Density-matrix bounds for ClOO⁺ as O1–O2–Cl bends, (8e, 7o)

The model geometry is Cs, with these bond lengths in Å: O1–O2 1.15; Cl–O2 1.78. Angle: Cl–O2–O1 120°. From there the angle O1–O2–Cl is set to θ = 90°, 105°, 120°, 135°, 150°, 165° and 180°. At each point H is the Coulomb Hamiltonian of 8 electrons in the 7 natural orbitals of a ¹A′ CASSCF/def2-SVP solution, with 12 inner orbitals (11 a′, 1 a″) kept full. This finite model is defined by its integrals in double precision, and its lower bounds say nothing about the continuum.

Orbitals at 120° (Cs labels; main atomic weights):
1 (a″): Cl 3pπ
2 (a′): σ(O1–O2); O1 2p 48%, O2 2p 47%
3 (a′): σ(Cl–O2); O2 2p 61%, Cl 3p 32%
4 (a″): π(O1–O2); O2 2p 53%, O1 2p 43%
5 (a″): π*(O1–O2); O1 2p 55%, O2 2p 38%
6 (a′): σ*(Cl–O2); Cl 3p 59%, O2 2p 21%
7 (a′): σ*(O1–O2); O1 2p 38%, O2 2p 32%

E(θ) is H's lowest singlet eigenvalue, in millihartree (mEh) from −608.303 hartree. The correlation energy will mean its depth below the restricted Hartree–Fock solution of H that is reached from Φ, the closed-shell determinant of these orbitals with most weight in that state. How do the lower bounds hold up along this path, and do MP2 or coupled cluster fall below them?

Energy bounds are rounded outwards (lower ones down, upper ones up), and MP2, CCSD and CCSD(T) energies towards E. The bounds' gaps, and the percentages that follow, come from the printed numbers.

⟨H⟩ is linear in the one- and two-electron density matrices (the moments), so its minimum under conditions that every state obeys is a lower bound, here certified in interval arithmetic. The minimizing moments are called the optimum. With annihilators a, occupations n = a†a and their total N, ⟨B†B⟩ ≥ 0 for any linear combination B of monomials aa (D), a†a† (Q) or a†a (G). For aaa (T1) or a†aa (T2), the three-electron terms cancel in ⟨B†B + BB†⟩ ≥ 0. The moments are spin-invariant, and obey the sum rules ⟨X(N − 8)⟩ = ⟨XS_z⟩ = 0 for X = 1 or a†a.

Full CI gives the trial state Ψ (¹A′), which is numerically exact, so the gaps below are the lower bounds' own slack.
θ | natural occupations | weight of Φ | correlation energy | E ≤
90° | 2.00 1.97 1.94 1.90 0.11 0.06 0.03 | 0.91 | 165 | −112.791
105° | 1.99 1.97 1.94 1.90 0.11 0.06 0.03 | 0.90 | 165 | −158.678
120° | 1.99 1.97 1.94 1.90 0.11 0.06 0.03 | 0.90 | 165 | −166.869
135° | 1.99 1.97 1.94 1.90 0.11 0.06 0.03 | 0.90 | 164 | −153.306
150° | 1.99 1.97 1.94 1.90 0.11 0.06 0.03 | 0.90 | 161 | −126.208
165° | 1.99 1.97 1.96 1.90 0.11 0.05 0.03 | 0.91 | 154 | −92.772
180° | 2.00 1.98 1.97 1.90 0.11 0.03 0.02 | 0.92 | 140 | −68.757

Lower bounds, with each gap as a share of the correlation energy:
θ | DQ | DQG | DQG+T1 | DQG+T1+T2
90° | −818 (427%) | −123.51 (6.5%) | −117.58 (2.9%) | −113.711 (0.56%)
105° | −836 (410%) | −170.13 (6.9%) | −163.72 (3.1%) | −159.685 (0.61%)
120° | −823 (398%) | −178.88 (7.3%) | −172.17 (3.2%) | −167.950 (0.66%)
135° | −795 (391%) | −165.77 (7.6%) | −158.82 (3.4%) | −154.409 (0.67%)
150° | −758 (392%) | −138.84 (7.8%) | −131.71 (3.4%) | −127.243 (0.64%)
165° | −698 (393%) | −104.66 (7.7%) | −97.68 (3.2%) | −93.601 (0.54%)
180° | −563 (353%) | −81.98 (9.4%) | −73.27 (3.2%) | −69.365 (0.43%)
mean seconds | 0.1 | 0.2 | 0.5 | 2.8

Next is the DQG optimum, uncertified. An eigenvalue is the least value of a condition's mean square over B with coefficients of norm 1 (– if above −10⁻⁵).
θ | DQG gap | largest difference from Ψ's occupations | T1 eigenvalue | T2 eigenvalue | gap closed by T1
90° | 10.719 | 0.018 | −0.0079 | −0.012 | 55%
105° | 11.452 | 0.019 | −0.0074 | −0.012 | 56%
120° | 12.011 | 0.020 | −0.0075 | −0.012 | 56%
135° | 12.464 | 0.020 | −0.0083 | −0.013 | 56%
150° | 12.632 | 0.020 | −0.0088 | −0.014 | 56%
165° | 11.888 | 0.016 | −0.0084 | −0.012 | 59%
180° | 13.223 | 0.013 | −0.0071 | −0.011 | 66%

At 120°, Ψ has the leading weights |2222000⟩ 0.900, |2220200⟩ 0.040, |2202020⟩ 0.021 (digits are occupations of that point's natural orbitals, in order). The DQG optimum violates T2, for example on orbitals 3 [σ(Cl–O2)], 4 [π(O1–O2)], 5 [π*(O1–O2)] and 6 [σ*(Cl–O2)]. Take B₁ = a†₄↓a₃↓a₃↑ and B₂ = a†₅↑a₆↑a₃↑ (braces are anticommutators).
rounded mean of | Ψ | DQG
{B₁†, B₁} = n₃↑n₃↓(1−n₄↓) + (1−n₃↑)(1−n₃↓)n₄↓ = n₄↓ + n₃↑n₃↓ − n₃↑n₄↓ − n₃↓n₄↓ | 0.0696 | 0.0699
{B₂†, B₂} = n₃↑(1−n₅↑)n₆↑ + (1−n₃↑)n₅↑(1−n₆↑) | 0.0027 | −0.0001
{B₁†, B₂} = [n₃↑ + (1−n₃↑)]a†₃↓a†₅↑a₆↑a₄↓ = a†₃↓a†₅↑a₆↑a₄↓ | 0.0079 | 0.0164
The last column's −0.0001 for B₂ is already impossible, and the cross term makes it worse. For B = B₁ − 3B₂, ⟨B†B + BB†⟩ = 0.0699 − 9×0.0001 − 6×0.0164 = −0.0294, against 0.0465 in Ψ. Alone, this 2×2 block gives E ≥ −178.58, closing 2.5% of the gap.

That optimum also violates T1, for example on orbitals 3 [σ(Cl–O2)], 4 [π(O1–O2)], 5 [π*(O1–O2)] and 6 [σ*(Cl–O2)]. Take B₁ = a₅↑a₃↓a₃↑ and B₂ = a₆↑a₄↓a₃↑.
rounded mean of | Ψ | DQG
{B₁†, B₁} = n₃↑n₃↓n₅↑ + (1−n₃↑)(1−n₃↓)(1−n₅↑) = 1 − n₃↑ − n₃↓ − n₅↑ + n₃↑n₃↓ + n₃↑n₅↑ + n₃↓n₅↑ | 0.0697 | 0.0730
{B₂†, B₂} = n₃↑n₄↓n₆↑ + (1−n₃↑)(1−n₄↓)(1−n₆↑) | 0.0023 | 0.0009
{B₁†, B₂} = [n₃↑ + (1−n₃↑)]a†₃↓a†₅↑a₆↑a₄↓ = a†₃↓a†₅↑a₆↑a₄↓ | 0.0079 | 0.0164
In the last column the cross term's size exceeds the Cauchy–Schwarz limit √(0.0730×0.0009) = 0.0081. For B = B₁ − 3B₂, ⟨B†B + BB†⟩ = 0.0730 + 9×0.0009 − 6×0.0164 = −0.0173, against 0.0430 in Ψ. Alone, this 2×2 block gives E ≥ −178.80, closing 0.7% of the gap.

At 180°, where the DQG gap is largest in mEh, Ψ has the leading weights |2222000⟩ 0.924, |2220200⟩ 0.040, |2211110⟩ 0.010. The DQG optimum violates T1, for example on orbitals 2 [σ(O1–O2, Cl–O2)], 4 [π(O1–O2)] and 5 [π*(O1–O2)]. Take B₁ = a₄↑a₂↓a₂↑ and B₂ = a₅↓a₅↑a₄↑.
rounded mean of | Ψ | DQG
{B₁†, B₁} = n₂↑n₂↓n₄↑ + (1−n₂↑)(1−n₂↓)(1−n₄↑) = 1 − n₂↑ − n₂↓ − n₄↑ + n₂↑n₂↓ + n₂↑n₄↑ + n₂↓n₄↑ | 0.9372 | 0.9363
{B₂†, B₂} = n₄↑n₅↑n₅↓ + (1−n₄↑)(1−n₅↑)(1−n₅↓) | 0.0013 | 0.0006
{B₁†, B₂} = [n₄↑ + (1−n₄↑)]a†₂↑a†₂↓a₅↓a₅↑ = a†₂↑a†₂↓a₅↓a₅↑ | −0.0254 | −0.0487
In the last column the cross term's size exceeds the Cauchy–Schwarz limit √(0.9363×0.0006) = 0.0237. For B = B₁ + 13B₂, ⟨B†B + BB†⟩ = 0.9363 + 169×0.0006 − 26×0.0487 = −0.2285, against 0.4965 in Ψ. Alone, this 2×2 block gives E ≥ −81.87, closing 0.8% of the gap.

That optimum also violates T2, for example on orbitals 3 [σ(O1–O2, Cl–O2)], 4 [π(O1–O2)], 5 [π*(O1–O2)], 6 [σ*(O1–O2)] and 7 [σ*(Cl–O2)]. Take B₁ = a†₄↓a₇↑a₆↑ and B₂ = a†₅↓a₇↑a₃↑.
rounded mean of | Ψ | DQG
{B₁†, B₁} = (1−n₄↓)n₆↑n₇↑ + n₄↓(1−n₆↑)(1−n₇↑) = n₄↓ − n₄↓n₆↑ − n₄↓n₇↑ + n₆↑n₇↑ | 0.9318 | 0.9333
{B₂†, B₂} = n₃↑(1−n₅↓)n₇↑ + (1−n₃↑)n₅↓(1−n₇↑) | 0.0071 | 0.0031
{B₁†, B₂} = [n₇↑ + (1−n₇↑)]a†₅↓a†₆↑a₄↓a₃↑ = a†₅↓a†₆↑a₄↓a₃↑ | −0.0559 | −0.0649
In the last column the cross term's size exceeds the Cauchy–Schwarz limit √(0.9333×0.0031) = 0.0538. For B = B₁ + 11B₂, ⟨B†B + BB†⟩ = 0.9333 + 121×0.0031 − 22×0.0649 = −0.1194, against 0.5611 in Ψ. Alone, this 2×2 block gives E ≥ −81.95, closing 0.2% of the gap.

MP2, CCSD (iterated from the CISD amplitudes) and CCSD(T) are floating-point values for the same H, on the restricted Hartree–Fock solution that Φ relaxes to.
θ | HOMO–LUMO gap (hartree) | MP2 | CCSD | CCSD(T)
90° | 0.54 | −98.5 | −110.3 | −110.95
105° | 0.53 | −140.7 | −155.9 | −156.91
120° | 0.53 | −146.7 | −163.8 | −165.15
135° | 0.54 | −132.0 | −150.2 | −151.66
150° | 0.56 | −105.2 | −123.3 | −124.65
165° | 0.60 | −74.4 | −90.3 | −91.35
180° | 0.64 | −52.1 | −66.87 | −67.58
All the values shown lie above the upper bounds, and so above E.

One point's lower bound and another's upper bound enclose E(180°) − E(120°), which the trial energies put at 98.112.
conditions | at least | at most | width over that
DQG | −81.98 − (−166.869) = 84.889 | −68.757 − (−178.88) = 110.123 | 26%
DQG+T1 | −73.27 − (−166.869) = 93.599 | −68.757 − (−172.17) = 103.413 | 10%
DQG+T1+T2 | −69.365 − (−166.869) = 97.504 | −68.757 − (−167.950) = 99.193 | 1.7%
DQG+T1 proves that 120° is the lowest of these points in this orbital space, whereas DQG cannot rule out 105°.